A Landau-level droplet of six spin-polarized fermions at L = 51 with Gaussian repulsion: bounds from smaller clusters

Six spin-polarized fermions in the plane are restricted to one Landau level, with orbitals of angular momentum 0, 1, 2, … and total angular momentum L = 51, which leaves 2,432 states. A pair of relative angular momentum m (odd) has the energy V_m = (9/10)^m, as for a Gaussian potential in the lowest level. Bound the least interaction energy E.

Bounds are rounded outwards (lower ones down, upper ones up), the certificate's constant down, and the first term of each S(x) up. Gaps come from the printed numbers.

The energy is Σ V_m n_m, where n_m ≥ 0 is the mean number of pairs with that m, so conditions on the n_m bound it from below. The m of the 15 pairs sum to 6/2 times the part of L that isn't in the centre of mass, so Σ m n_m ≤ 6·51/2 = 153, a mean m ≤ 51/5. The optimum, on the convex hull of V_m, is n₉ = 6 and n₁₁ = 9, with V₉ ≈ 0.3874 and V₁₁ ≈ 0.3138, so E ≥ 6·0.3874 + 9·0.3138 → 5.14.

The guiding-centre structure factor at wave number √x is a mean square. Averaged over directions, that says S(x) = 3 exp(x/2) + Σ n_m L_m(x) ≥ 0, with Laguerre's L_m. With the first term rounded up, that optimum has S(0.3) ≈ 3.49 + 6·(−0.418) + 9·(−0.465) ≈ −3.2. Imposing it at 19 points up to x = 5 gives 5.92, at n₁ ≈ 2.64, n₇ ≈ 1.97, n₁₃ ≈ 9.62 and n₁₅ ≈ 0.764 (rounded afterwards). The rounded certificate is V_m ≥ 0.7595 − 0.0299 m + 0.249 L_m(0.3) + 0.00394 L_m(2) for m = 1, 3, …, 51, so E ≥ 15·0.7595 − 0.0299·153 − 0.249·3.49 − 0.00394·8.16 ≥ 5.91. The unrounded certificate, which isn't printed, proves the stronger 5.92.

Clusters give another bound. Let e_k(M) be the least energy of k particles with angular momentum M. Any k of the six have the same energy per pair as the whole, and a mean internal M ≤ 51(k − 1)/5, so the lower convex hull of e_k over all M ≤ 51 bounds that energy. Only M near the mean are listed, but the hull also takes in the others, bounded by diagonalization or by the hull for k − 1.
k = 3, mean M ≤ 102/5: for M = 16 to 25, e₃ ≥ 1.3897, 1.3093, 1.1914, 1.1914, 1.1313, 1.0214, 1.0214, 0.9774, 0.8757, 0.8757. The hull rests on M = 18 and 21, so E ≥ (15/3)·[(1/5)·1.1914 + (4/5)·1.0214] ≥ 5.27.
k = 4, mean M ≤ 153/5: for M = 26 to 35, e₄ ≥ 2.5977, 2.5977, 2.5064, 2.4156, 2.3004, 2.3004, 2.2299, 2.1493, 2.0403, 2.0403. The hull rests on M = 30 and 34, so E ≥ (15/6)·[(17/20)·2.3004 + (3/20)·2.0403] ≥ 5.65.

From above, the best single configuration, in the orbitals 6, 7, 8, 9, 10, 11, has n₁, n₃, …, n₁₅ ≈ 1.66, 1.63, 1.40, 1.26, 1.26, 1.39, 1.78, 1.85 and, from all its unrounded n_m, E ≤ 6.29. Diagonalization gives 0.72, 2.23, 1.98, 1.07, 1.04, 1.62, 1.96, 1.73 and E ≤ 6.10.
bound | largest matrix | E ≥ | gap/6.10 | time
pairs | 1 | 5.14 | 16% | –
pairs and S(x) | 1 | 5.92 | 3.0% | 20 ms
k = 3 | 52 | 5.27 | 14% | 20 ms
k = 4 | 720 | 5.65 | 7.4% | 0.7 s

For L = 48 to 53, the best of these methods, rerun at each L (reaching k = 5, 4, 4, 4, 4 and 4, with clusters capped at 1,600 states), put E in [6.22, 6.42], [6.10, 6.32], [6.01, 6.24], [5.92, 6.10], [5.83, 6.07], [5.74, 5.97].